# A lower bound from sets of anticommuting Pauli strings: the π and unpaired electrons of the methyleneamidogen radical with its C–H3 and C–H4 bonds stretched to 1.40 Å

The methyleneamidogen radical (CH₂N, SMILES C=[N]), with its C–H3 and C–H4 bonds stretched from 1.10 to 1.40 Å. It lies in the yz plane. Bond lengths in Å: C–N 1.21. We keep 3 electrons in 3 localized ROHF/6-31G* orbitals of the doublet, and freeze the other 12. Filled in the mean field: 1 = πx(C–N). Half filled: 2 = py(N). Empty: 3 = πx*(C–N). Only the repulsion integrals that round to at least 20 millihartree in size are kept, and the mean field of the others is included in h.

H = Σ h_pq E_pq + ½ Σ (pq|rs) (E_pq E_rs − δ_qr E_ps), where E_pq = a†_p↑ a_q↑ + a†_p↓ a_q↓. It is defined by these rounded integrals, in units of 10 millihartree, with h_pq = h_qp and (pq|rs) = (qp|rs) = (rs|pq). Any others are zero.
h11 = −146, h22 = −137, h33 = −110, h13 = 15
(11|11) = 52, (11|22) = 47, (11|33) = 52, (22|22) = 57, (22|33) = 46, (33|33) = 55
(12|12) = 2, (13|13) = 15
(11|13) = −4, (22|13) = −11, (33|13) = −2

Proved bounds are rounded outwards, and the gaps between them come from the printed numbers. Means, estimates and other approximate numbers below are rounded one at a time, so a list of them can miss its exact total in the last digit, and one that shows as zero may just be small. The bounds and gains that are used to compare choices come from unrounded coefficients, so a proof with rounded ones can differ from them. Choices that are combined are tuned again together, so their gains do not simply add.

The aim is to bound the lowest energy E with two up and one down electron from below, mainly by using which terms of H anticommute.

## Pauli strings

Give each spin orbital a qubit, and write a string as its 3 up qubits, a dot and its 3 down qubits. The Jordan–Wigner mapping turns an occupation into (1 − Z)/2, and a hop a†_p a_q + a†_q a_p into (XZ…ZX + YZ…ZY)/2, running from p to q. With fixed numbers of up and down electrons, exchanging X and Y in a half that has an even number of each, as all of ours do, leaves a string's mean unchanged. So we may add up the coefficients of such equivalent strings, and later use whichever of them is convenient. Then E is the mean, in the ground state, of
−215.5 + 14.75 ZII·III + 8.25 IZI·III − 4 IIZ·III + 14.75 III·ZII + 8.25 III·IZI − 4 III·IIZ + 11.25 ZZI·III + 9.25 ZIZ·III + 13 ZII·ZII + 11.75 ZII·IZI + 13 ZII·IIZ + 11.5 IZZ·III + 11.75 IZI·ZII + 14.25 IZI·IZI + 11.5 IZI·IIZ + 13 IIZ·ZII + 11.5 IIZ·IZI + 13.75 IIZ·IIZ + 11.25 III·ZZI + 9.25 III·ZIZ + 11.5 III·IZZ + 5.5 XIX·III + XZX·III + 2 XZX·ZII + 5.5 XZX·IZI + XZX·IIZ + 5.5 III·XIX + III·XZX + 2 ZII·XZX + 5.5 IZI·XZX + IIZ·XZX + 2 XXI·XXI + 15 XZX·XZX

Each string P has P² = 1, so 1 ± P = (1 ± P)²/2 is a square. Bounding every string by itself gives E ≥ −215.5 − 278.5 = −494.

## A trial state

H is small enough to diagonalize numerically, so we use the ground state and its energy to choose a short trial state, allowing up to nine configurations and 36 determinants in all. For an upper bound, mix these configurations, where |2↑0⟩ means a†_1↑ a†_1↓ a†_2↑ acting on the vacuum, and so on:
φ1 = |2↑0⟩
φ2 = |0↑2⟩
The determinant |2↑0⟩ has the energy −2·146 − 137 + 52 + 2·47 − 2 = −285. By the Slater–Condon rules, the lower triangle of ⟨φi|H + 285|φj⟩ is
φ1: 0
φ2: 15, 75
Take ψ = 10 φ1 − 2 φ2. Then ⟨ψ|H + 285|ψ⟩ = −300 and ⟨ψ|ψ⟩ = 104, so E ≤ −285 − 300/104 ≤ −287.88.

## Using the numbers of electrons

A term c P wastes |c| + c ⟨P⟩, which we work out, like the later slacks and sums of squares, from unrounded means. In ψ, the strings with only Z waste about 164.9, because they can't all take their best signs at once, and the others waste 41.2. But the numbers of electrons are fixed, so
M↑ = 1 + ZII·III + IZI·III + IIZ·III
M↓ = −1 + III·ZII + III·IZI + III·IIZ
are zero. So we can add ½ (M B + B M) for any B, which is the product M B without the pairs of strings that anticommute. Each string in B adds its coefficient to all its products with a single Z, so it can reduce several of them at once. We can also subtract a product (1 ± P)(1 ± P′) of commuting strings, which is a square, and wastes little if one factor nearly vanishes in ψ. We let B have a constant, each single Z and each hop with a nonzero (pq|rr), and allow every product in which P and P′ are single Z, or are ZZ that share a Z. We expect good multiples to cancel the strings whose signs are wrong for ψ, and to leave large ones with the right sign, as the next step will need those. To find the multiples, we don't use ψ, but look ahead, and tune them for a high bound together with sets of anticommuting strings of any size, with a small penalty on the products. We keep those multiples throughout, though others may suit single strings or pairs better. With multiples that were tuned numerically, together with anticommuting sets, adding
M↑ (0.5 − 1.25 ZII·III − 10 IZI·III − 10.25 III·ZII − 9 III·IZI − 10.25 III·IIZ − 5.5 XZX·III − 5.5 III·XZX) + M↓ (−1.5 − 2.75 ZII·III − 1.25 IZI·III − 2.75 IIZ·III − 2.25 III·IZI − 9.25 III·IIZ − 4.5 XZX·III − 4.5 III·XZX)
and subtracting
0.75(1 − IIZ·III)(1 − III·IIZ) + 0.25(1 + ZIZ·III)(1 + ZII·IIZ)
leaves the constant −237.25 and these strings.

| string | coefficient | mean in ψ |
| --- | --- | --- |
| ZII·III | 16.75 | −0.92 |
| III·ZII | 3 | −0.92 |
| III·IIZ | −5.75 | 0.92 |
| ZIZ·III | 7.75 | −1.00 |
| ZII·IIZ | −0.25 | −1.00 |
| IZZ·III | 1.5 | −0.92 |
| IZI·ZII | 0.25 | 0.92 |
| IZI·IZI | 4 | −1.00 |
| IIZ·IZI | −0.25 | 0.92 |
| IIZ·IIZ | −0.25 | 1.00 |
| III·ZZI | 9 | −0.92 |
| XZX·ZII | −2.5 | 0.00 |
| XZX·IZI | 1 | 0.00 |
| XZX·IIZ | −3.5 | 0.00 |
| III·XIX | 1 | 0.00 |
| ZII·XZX | −3.5 | 0.00 |
| IIZ·XZX | −4.5 | 0.00 |
| XXI·XXI | 2 | 0.00 |
| XZX·XZX | 15 | −0.38 |

The products waste about 0.1. Now the strings with only Z waste about 3.8 and the others 27.2, and bounding each by itself gives E ≥ −237.25 − 81.75 = −319.

## Pairs of anticommuting strings

Two strings anticommute when the number of places at which they have different letters, neither of them I, is odd. If all the strings in A = Σ c P anticommute with each other, their cross terms cancel and A² = Σ c². So for any r ≥ √(Σ c²), r + A ≥ (r + A)²/2r ≥ 0, and the whole set costs r in place of Σ |c|. We take r to be that root, rounded up. A small term x that joins a large term z then adds only about x²/2z. So we expect a string whose mean is small to do best with a partner that is large and already has the right sign. A large string can be divided among several sets, and it is best divided in proportion to the sizes of its partners.

Searching numerically through the 61 inequivalent pairs for the best bound, and then dropping any that add little, gives these.

| set | r | slack in ψ |
| --- | --- | --- |
| 2.9 ZII·III − 2.5 XZX·ZII | 3.83 | 1.15 |
| 1.5 IZZ·III + XZX·IZI | 1.81 | 0.43 |
| 4.1 ZII·III − 3.5 XZX·IIZ | 5.4 | 1.62 |
| 1.2 III·ZII + III·XIX | 1.57 | 0.46 |
| 3.9 III·ZZI − 3.5 ZII·XZX | 5.25 | 1.65 |
| 5.1 III·ZZI − 4.5 IIZ·XZX | 6.81 | 2.10 |
| 7.75 ZIZ·III + 2 XXI·XXI | 8.01 | 0.26 |
| 9.75 ZII·III + 8.4 XZX·XZX | 12.87 | 0.64 |
| 1.8 III·ZII + 1.6 XZX·XZX | 2.41 | 0.13 |
| −5.75 III·IIZ + 5 XZX·XZX | 7.62 | 0.39 |

That leaves, outside any set,
−0.25 ZII·IIZ + 0.25 IZI·ZII + 4 IZI·IZI − 0.25 IIZ·IZI − 0.25 IIZ·IIZ
whose sizes add up to 5, with a slack of about 1.00 in ψ.
Hence E ≥ −237.25 − 3.83 − 1.81 − 5.4 − 1.57 − 5.25 − 6.81 − 8.01 − 12.87 − 2.41 − 7.62 − 5 = −297.83.

## Larger sets

The same square shows that the means of anticommuting strings obey the uncertainty relation Σ ⟨P⟩² ≤ 1. The bound above, with its best shares, would be reached if each string had the mean −c/r of its set, or ±1 outside any set. A larger set can help only if those means break the relation. Repeat the numerical search, with sets of any size. Its result includes seven larger sets. The table has the three with the largest r, and for comparison four random sets, cut to their three largest strings. The last column is what each would add alone to the pairs' bound (computed, not proved).

| source | strings | means that reach the bound | their sum of squares | the same sum in ψ | gain |
| --- | --- | --- | --- | --- | --- |
| the search | III·ZZI, ZII·XZX, XZX·XZX | −0.75, 0.66, −0.65 | 1.43 | 1.00 | 1.2 |
| the search | ZII·III, XZX·IIZ, XXI·XXI, XZX·YZY | −0.76, 0.65, −0.25, −0.65 | 1.49 | 1.00 | 2.0 |
| the search | ZII·III, XZX·ZII, YYI·XXI, XZX·XZX | −0.76, 0.65, −0.25, −0.65 | 1.49 | 1.00 | 1.5 |
| random | ZII·III, XZX·IZI, YYI·XXI | −0.76, −0.55, −0.25 | 0.94 | 0.85 | 0.0 |
| random | IIZ·IIZ, XZX·IZI, ZII·XZX | 1.00, −0.55, 0.66 | 1.75 | 1.00 | 0.1 |
| random | IIZ·IIZ, XZX·IIZ, III·XIX | 1.00, 0.65, −0.65 | 1.85 | 1.00 | 0.1 |
| random | XZX·IZI, ZII·XZX, YYI·YYI | −0.55, 0.66, −0.25 | 0.81 | 0.00 | 0.0 |

In full, that search gives these sets.

| set | r | slack in ψ |
| --- | --- | --- |
| −1.3 III·IIZ + III·XIX | 1.65 | 0.45 |
| 1.7 ZII·III + XZX·IZI + 0.2 YYI·XXI | 1.99 | 0.42 |
| 9 III·ZZI − 3.5 ZII·XZX + 3.9 XZX·XZX | 10.42 | 0.61 |
| −4.45 III·IIZ − 2.7 IIZ·XZX + 2.2 XZX·XZX | 5.66 | 0.71 |
| 6.9 ZII·III − 2.5 XZX·ZII + 0.6 YYI·XXI + 3.1 XZX·XZX | 7.99 | 0.43 |
| 8.15 ZII·III − 3 XZX·IIZ + 0.8 XXI·XXI + 3.6 XZX·YZY | 9.44 | 0.53 |
| 1.5 IZZ·III − 0.5 XZX·IIZ + 0.1 XXI·XXI + 0.7 XZX·YZY | 1.74 | 0.09 |
| 3 III·ZII − 1.8 IIZ·XZX + 0.3 XXI·XXI + 1.5 XZX·YZY | 3.82 | 0.47 |

That leaves, outside any set,
7.75 ZIZ·III − 0.25 ZII·IIZ + 0.25 IZI·ZII + 4 IZI·IZI − 0.25 IIZ·IZI − 0.25 IIZ·IIZ
whose sizes add up to 12.75, with a slack of about 1.00 in ψ.
Hence E ≥ −237.25 − 1.65 − 1.99 − 10.42 − 5.66 − 7.99 − 9.44 − 1.74 − 3.82 − 12.75 = −292.71.

## Result

So −292.71 ≤ E ≤ −287.88 is proved for this Hamiltonian. The window is 4.83 wide (about 48 millihartree). Diagonalizing in floating point gives E ≈ −287.89, which isn't part of the proof.

# The same method for the π and unpaired electrons of the methyleneamidogen radical with its C–H3 and C–H4 bonds stretched to 1.95 Å

The methyleneamidogen radical (CH₂N, SMILES C=[N]), with its C–H3 and C–H4 bonds stretched from 1.10 to 1.95 Å. It lies in the yz plane. Bond lengths in Å: C–N 1.21. We keep 3 electrons in 3 localized ROHF/6-31G* orbitals of the doublet, and freeze the other 12. Filled in the mean field: 1 = πx(C–N). Half filled: 2 = py(N) + s(H3) − s(H4). Empty: 3 = πx*(C–N). Only the repulsion integrals that round to at least 20 millihartree in size are kept, and the mean field of the others is included in h.

H = Σ h_pq E_pq + ½ Σ (pq|rs) (E_pq E_rs − δ_qr E_ps), where E_pq = a†_p↑ a_q↑ + a†_p↓ a_q↓. It is defined by these rounded integrals, in units of 10 millihartree, with h_pq = h_qp and (pq|rs) = (qp|rs) = (rs|pq). Any others are zero.
h11 = −129, h22 = −97, h33 = −93, h13 = 6
(11|11) = 52, (11|22) = 30, (11|33) = 52, (22|22) = 33, (22|33) = 31, (33|33) = 54
(13|13) = 15
(11|13) = −5, (22|13) = −2

The aim is to bound the lowest energy E with two up and one down electron from below, mainly by using which terms of H anticommute.

## Pauli strings

Give each spin orbital a qubit, and write a string as its 3 up qubits, a dot and its 3 down qubits. With fixed numbers of up and down electrons, exchanging X and Y in a half that has an even number of each, as all of ours do, leaves a string's mean unchanged. So we may add up the coefficients of such equivalent strings, and later use whichever of them is convenient. Then E is the mean, in the ground state, of
−178.75 + 14.25 ZII·III + 9.75 IZI·III − 4.75 IIZ·III + 14.25 III·ZII + 9.75 III·IZI − 4.75 III·IIZ + 7.5 ZZI·III + 9.25 ZIZ·III + 13 ZII·ZII + 7.5 ZII·IZI + 13 ZII·IIZ + 7.75 IZZ·III + 7.5 IZI·ZII + 8.25 IZI·IZI + 7.75 IZI·IIZ + 13 IIZ·ZII + 7.75 IIZ·IZI + 13.5 IIZ·IIZ + 7.5 III·ZZI + 9.25 III·ZIZ + 7.75 III·IZZ + XIX·III + 1.5 XZX·III + 2.5 XZX·ZII + XZX·IZI + III·XIX + 1.5 III·XZX + 2.5 ZII·XZX + IZI·XZX + 15 XZX·XZX

Bounding every string by itself gives E ≥ −178.75 − 224.75 = −403.5.

## A trial state

H is small enough to diagonalize numerically, so we use the ground state and its energy to choose a short trial state, allowing up to nine configurations and 36 determinants in all. For an upper bound, mix these configurations, where |2↑0⟩ means a†_1↑ a†_1↓ a†_2↑ acting on the vacuum, and so on:
φ1 = |2↑0⟩
φ2 = |0↑2⟩
The determinant |2↑0⟩ has the energy −2·129 − 97 + 52 + 2·30 = −243. By the Slater–Condon rules, the lower triangle of ⟨φi|H + 243|φj⟩ is
φ1: 0
φ2: 15, 76
Take ψ = 10 φ1 − 2 φ2. Then ⟨ψ|H + 243|ψ⟩ = −296 and ⟨ψ|ψ⟩ = 104, so E ≤ −243 − 296/104 ≤ −245.84.

## Using the numbers of electrons

A term c P wastes |c| + c ⟨P⟩, which we work out, like the later slacks and sums of squares, from unrounded means. In ψ, the strings with only Z waste about 136.4, because they can't all take their best signs at once, and the others waste 21.2. But the numbers of electrons are fixed, so
M↑ = 1 + ZII·III + IZI·III + IIZ·III
M↓ = −1 + III·ZII + III·IZI + III·IIZ
are zero. So we can add ½ (M B + B M) for any B, which is the product M B without the pairs of strings that anticommute. With multiples that were tuned numerically, together with anticommuting sets, adding
M↑ (−0.25 − 5.5 ZII·III − 2 IZI·III − 0.25 IIZ·III − 8 III·ZII − 2.5 III·IZI − 8.25 III·IIZ − XZX·III − 0.75 III·XZX) + M↓ (−8.25 − 4.75 ZII·III + 0.5 IZI·III − 5.25 IIZ·III − 2.5 III·ZII − 1.25 III·IZI − 6.5 III·IIZ)
and subtracting
0.25(1 + ZII·III)(1 + III·ZII)
leaves the constant −189 and these strings.

| string | coefficient | mean in ψ |
| --- | --- | --- |
| ZII·III | 13 | −0.92 |
| IZI·III | 7 | −1.00 |
| III·ZII | 0.25 | −0.92 |
| III·IZI | 0.25 | 1.00 |
| III·IIZ | −14.75 | 0.92 |
| ZIZ·III | 3.5 | −1.00 |
| ZII·IZI | 0.25 | −0.92 |
| IZZ·III | 5.5 | −0.92 |
| IZI·IZI | 6.25 | −1.00 |
| IIZ·ZII | −0.25 | −1.00 |
| III·ZZI | 3.75 | −0.92 |
| III·ZIZ | 0.25 | −1.00 |
| XZX·III | 0.5 | 0.00 |
| XZX·ZII | 2.5 | 0.00 |
| XZX·IZI | 1 | 0.00 |
| III·XIX | 1 | 0.00 |
| III·XZX | 0.75 | 0.00 |
| ZII·XZX | 1.75 | 0.00 |
| IZI·XZX | 0.25 | 0.00 |
| IIZ·XZX | −0.75 | 0.00 |
| XZX·XZX | 15 | −0.38 |

The product wastes about 0.0. Now the strings with only Z waste about 3.9 and the others 17.7, and bounding each by itself gives E ≥ −189 − 78.5 = −267.5.

## Pairs of anticommuting strings

Searching numerically through the 48 inequivalent pairs for the best bound, and then dropping any that add little, gives these.

| set | r | slack in ψ |
| --- | --- | --- |
| 0.7 IZZ·III + 0.5 XZX·III | 0.87 | 0.22 |
| 3.6 IZZ·III + 2.5 XZX·ZII | 4.39 | 1.07 |
| 1.2 IZZ·III + 0.8 XZX·IZI | 1.45 | 0.34 |
| −0.25 IIZ·ZII + 0.2 XZX·IZI | 0.33 | 0.58 |
| −1.6 III·IIZ + III·XIX | 1.89 | 0.41 |
| −1.2 III·IIZ + 0.75 III·XZX | 1.42 | 0.31 |
| −2.9 III·IIZ + 1.75 ZII·XZX | 3.39 | 0.71 |
| −1.2 III·IIZ − 0.75 IIZ·XZX | 1.42 | 0.31 |
| 13 ZII·III + 7.9 XZX·XZX | 15.22 | 0.18 |
| −7.85 III·IIZ + 4.8 XZX·XZX | 9.21 | 0.12 |
| 3.75 III·ZZI + 2.3 XZX·XZX | 4.4 | 0.05 |

That leaves, outside any set,
7 IZI·III + 0.25 III·ZII + 0.25 III·IZI + 3.5 ZIZ·III + 0.25 ZII·IZI + 6.25 IZI·IZI + 0.25 III·ZIZ + 0.25 IZI·XZX
whose sizes add up to 18, with a slack of about 0.79 in ψ.
Hence E ≥ −189 − 0.87 − 4.39 − 1.45 − 0.33 − 1.89 − 1.42 − 3.39 − 1.42 − 15.22 − 9.21 − 4.4 − 18 = −250.99.

## Larger sets

Repeat the numerical search, with sets of any size. Its result includes four larger sets. The table has the three with the largest r, and for comparison four random sets, cut to their three largest strings. The last column is what each would add alone to the pairs' bound (computed, not proved).

| source | strings | means that reach the bound | their sum of squares | the same sum in ψ | gain |
| --- | --- | --- | --- | --- | --- |
| the search | ZII·III, XZX·ZII, XZX·XZX | −0.85, −0.57, −0.52 | 1.33 | 1.00 | 0.9 |
| the search | III·IIZ, ZII·XZX, XZX·XZX | 0.85, −0.52, −0.52 | 1.27 | 1.00 | 0.8 |
| the search | III·IIZ, IIZ·XZX, XZX·XZX | 0.85, 0.52, −0.52 | 1.27 | 1.00 | 0.4 |
| random | IZZ·III, XZX·ZII, XZX·XZX | −0.82, −0.57, −0.52 | 1.27 | 1.00 | 0.6 |
| random | IIZ·ZII, XZX·ZII, III·XIX | 0.82, −0.57, −0.52 | 1.27 | 1.00 | 0.0 |
| random | IIZ·ZII, XZX·IZI, IIZ·XZX | 0.82, −0.57, 0.52 | 1.27 | 1.00 | 0.0 |
| random | III·ZZI, ZII·XZX, XZX·XZX | −0.85, −0.52, −0.52 | 1.27 | 1.00 | 0.5 |

In full, that search gives these sets.

| set | r | slack in ψ |
| --- | --- | --- |
| ZII·III + 0.5 XZX·III | 1.12 | 0.20 |
| 1.9 IZZ·III + XZX·IZI | 2.15 | 0.40 |
| 1.85 III·ZZI + III·XIX | 2.11 | 0.40 |
| 1.4 III·ZZI + 0.75 III·XZX | 1.59 | 0.30 |
| 0.5 III·ZZI + 0.25 IZI·XZX | 0.56 | 0.10 |
| 12 ZII·III + 1.9 XZX·ZII + 5.9 XZX·XZX | 13.51 | 0.16 |
| 3.6 IZZ·III + 0.6 XZX·ZII + 1.8 XZX·XZX | 4.07 | 0.05 |
| −10.35 III·IIZ + 1.75 ZII·XZX + 5.1 XZX·XZX | 11.68 | 0.16 |
| −4.4 III·IIZ − 0.75 IIZ·XZX + 2.2 XZX·XZX | 4.98 | 0.07 |

That leaves, outside any set,
7 IZI·III + 0.25 III·ZII + 0.25 III·IZI + 3.5 ZIZ·III + 0.25 ZII·IZI + 6.25 IZI·IZI − 0.25 IIZ·ZII + 0.25 III·ZIZ
whose sizes add up to 18, with a slack of about 1.04 in ψ.
Hence E ≥ −189 − 1.12 − 2.15 − 2.11 − 1.59 − 0.56 − 13.51 − 4.07 − 11.68 − 4.98 − 18 = −248.77.

## Result

So −248.77 ≤ E ≤ −245.84 is proved for this Hamiltonian. The window is 2.93 wide (about 29 millihartree). Diagonalizing in floating point gives E ≈ −245.96, which isn't part of the proof.

# The same method for the π and unpaired electrons of the methyleneamidogen radical with its C–H3 and C–H4 bonds stretched to 2.30 Å

The methyleneamidogen radical (CH₂N, SMILES C=[N]), with its C–H3 and C–H4 bonds stretched from 1.10 to 2.30 Å. Bond lengths in Å: C–N 1.21. We keep 3 electrons in 3 localized ROHF/6-31G* orbitals of the doublet, and freeze the other 12. Filled in the mean field: 1 = π(C–N). Half filled: 2 = s(H3) − s(H4). Empty: 3 = π*(C–N). Only the repulsion integrals that round to at least 20 millihartree in size are kept, and the mean field of the others is included in h.

H = Σ h_pq E_pq + ½ Σ (pq|rs) (E_pq E_rs − δ_qr E_ps), where E_pq = a†_p↑ a_q↑ + a†_p↓ a_q↓. It is defined by these rounded integrals, in units of 10 millihartree, with h_pq = h_qp and (pq|rs) = (qp|rs) = (rs|pq). Any others are zero.
h11 = −117, h22 = −82, h33 = −81, h13 = 5
(11|11) = 52, (11|22) = 22, (11|33) = 52, (22|22) = 35, (22|33) = 22, (33|33) = 54
(13|13) = 15
(11|13) = −5

The aim is to bound the lowest energy E with two up and one down electron from below, mainly by using which terms of H anticommute.

## Pauli strings

Give each spin orbital a qubit, and write a string as its 3 up qubits, a dot and its 3 down qubits. With fixed numbers of up and down electrons, exchanging X and Y in a half that has an even number of each, as all of ours do, leaves a string's mean unchanged. So we may add up the coefficients of such equivalent strings, and later use whichever of them is convenient. Then E is the mean, in the ground state, of
−156.25 + 12.25 ZII·III + 10.25 IZI·III − 6.25 IIZ·III + 12.25 III·ZII + 10.25 III·IZI − 6.25 III·IIZ + 5.5 ZZI·III + 9.25 ZIZ·III + 13 ZII·ZII + 5.5 ZII·IZI + 13 ZII·IIZ + 5.5 IZZ·III + 5.5 IZI·ZII + 8.75 IZI·IZI + 5.5 IZI·IIZ + 13 IIZ·ZII + 5.5 IIZ·IZI + 13.5 IIZ·IIZ + 5.5 III·ZZI + 9.25 III·ZIZ + 5.5 III·IZZ + 2.5 XZX·III + 2.5 XZX·ZII + 2.5 III·XZX + 2.5 ZII·XZX + 15 XZX·XZX

Bounding every string by itself gives E ≥ −156.25 − 206.25 = −362.5.

## A trial state

H is small enough to diagonalize numerically, so we use the ground state and its energy to choose a short trial state, allowing up to nine configurations and 36 determinants in all. For an upper bound, mix these configurations, where |2↑0⟩ means a†_1↑ a†_1↓ a†_2↑ acting on the vacuum, and so on:
φ1 = |2↑0⟩
φ2 = |0↑2⟩
The determinant |2↑0⟩ has the energy −2·117 − 82 + 52 + 2·22 = −220. By the Slater–Condon rules, the lower triangle of ⟨φi|H + 220|φj⟩ is
φ1: 0
φ2: 15, 74
Take ψ = 10 φ1 − 2 φ2. Then ⟨ψ|H + 220|ψ⟩ = −304 and ⟨ψ|ψ⟩ = 104, so E ≤ −220 − 304/104 ≤ −222.92.

## Using the numbers of electrons

A term c P wastes |c| + c ⟨P⟩, which we work out, like the later slacks and sums of squares, from unrounded means. In ψ, the strings with only Z waste about 120.3, because they can't all take their best signs at once, and the others waste 19.2. But the numbers of electrons are fixed, so
M↑ = 1 + ZII·III + IZI·III + IIZ·III
M↓ = −1 + III·ZII + III·IZI + III·IIZ
are zero. So we can add ½ (M B + B M) for any B, which is the product M B without the pairs of strings that anticommute. With multiples that were tuned numerically, together with anticommuting sets, adding
M↑ (−4.75 ZII·III − 0.75 IZI·III − 7.5 III·ZII − 7.5 III·IIZ) + M↓ (−9.25 − 5.5 ZII·III + 2 IZI·III − 5.75 IIZ·III − 4.5 III·ZII − 0.75 III·IZI − 4.75 III·IIZ)
and subtracting
1.75(1 + IZI·III)(1 + III·IZI) + 0.25(1 − IIZ·III)(1 − III·IIZ) + 0.25(1 − IIZ·ZII)(1 − IIZ·IZI)
leaves the constant −164.75 and these strings.

| string | coefficient | mean in ψ |
| --- | --- | --- |
| ZII·III | 13 | −0.92 |
| IZI·III | 5.75 | −1.00 |
| IIZ·III | −0.25 | 0.92 |
| III·IIZ | −18 | 0.92 |
| ZIZ·III | 4.5 | −1.00 |
| IZZ·III | 4.75 | −0.92 |
| IZI·IZI | 9 | −1.00 |
| XZX·III | 2.5 | 0.00 |
| XZX·ZII | 2.5 | 0.00 |
| III·XZX | 2.5 | 0.00 |
| ZII·XZX | 2.5 | 0.00 |
| XZX·XZX | 15 | −0.38 |

The products waste about 0.1. Now the strings with only Z waste about 2.8 and the others 19.2, and bounding each by itself gives E ≥ −164.75 − 80.25 = −245.

## Pairs of anticommuting strings

Searching numerically through the 16 inequivalent pairs for the best bound, and then dropping any that add little, gives these.

| set | r | slack in ψ |
| --- | --- | --- |
| 2.4 IZZ·III + 2.5 XZX·III | 3.47 | 1.25 |
| 2.35 IZZ·III + 2.5 XZX·ZII | 3.44 | 1.27 |
| −3.9 III·IIZ + 2.5 III·XZX | 4.64 | 1.04 |
| −3.9 III·IIZ + 2.5 ZII·XZX | 4.64 | 1.04 |
| 13 ZII·III + 8.4 XZX·XZX | 15.48 | 0.25 |
| −10.2 III·IIZ + 6.6 XZX·XZX | 12.15 | 0.20 |

That leaves, outside any set,
5.75 IZI·III − 0.25 IIZ·III + 4.5 ZIZ·III + 9 IZI·IZI
whose sizes add up to 19.5, with a slack of about 0.02 in ψ.
Hence E ≥ −164.75 − 3.47 − 3.44 − 4.64 − 4.64 − 15.48 − 12.15 − 19.5 = −228.07.

## Larger sets

Repeat the numerical search, with sets of any size. Its result includes three larger sets. The table has those, and for comparison one random set, cut to its three largest strings. The last column is what each would add alone to the pairs' bound (computed, not proved).

| source | strings | means that reach the bound | their sum of squares | the same sum in ψ | gain |
| --- | --- | --- | --- | --- | --- |
| the search | III·IIZ, ZII·XZX, XZX·XZX | 0.84, −0.54, −0.54 | 1.29 | 1.00 | 1.1 |
| the search | ZII·III, XZX·ZII, XZX·XZX | −0.84, −0.73, −0.54 | 1.53 | 1.00 | 1.3 |
| the search | IZZ·III, XZX·ZII, XZX·XZX | −0.69, −0.73, −0.54 | 1.29 | 1.00 | 0.5 |
| random | IIZ·III, XZX·ZII, XZX·XZX | 1.00, −0.73, −0.54 | 1.82 | 1.00 | 0.1 |

In full, that search gives these sets.

| set | r | slack in ψ |
| --- | --- | --- |
| 4.3 ZII·III + 2.5 XZX·III | 4.98 | 1.01 |
| −4.3 III·IIZ + 2.5 III·XZX | 4.98 | 1.01 |
| 8.7 ZII·III + 1.6 XZX·ZII + 4.8 XZX·XZX | 10.07 | 0.19 |
| 4.75 IZZ·III + 0.9 XZX·ZII + 2.6 XZX·XZX | 5.49 | 0.11 |
| −13.7 III·IIZ + 2.5 ZII·XZX + 7.6 XZX·XZX | 15.87 | 0.30 |

That leaves, outside any set,
5.75 IZI·III − 0.25 IIZ·III + 4.5 ZIZ·III + 9 IZI·IZI
whose sizes add up to 19.5, with a slack of about 0.02 in ψ.
Hence E ≥ −164.75 − 4.98 − 4.98 − 10.07 − 5.49 − 15.87 − 19.5 = −225.64.

## Result

So −225.64 ≤ E ≤ −222.92 is proved for this Hamiltonian. The window is 2.72 wide (about 27 millihartree). Diagonalizing in floating point gives E ≈ −222.96, which isn't part of the proof.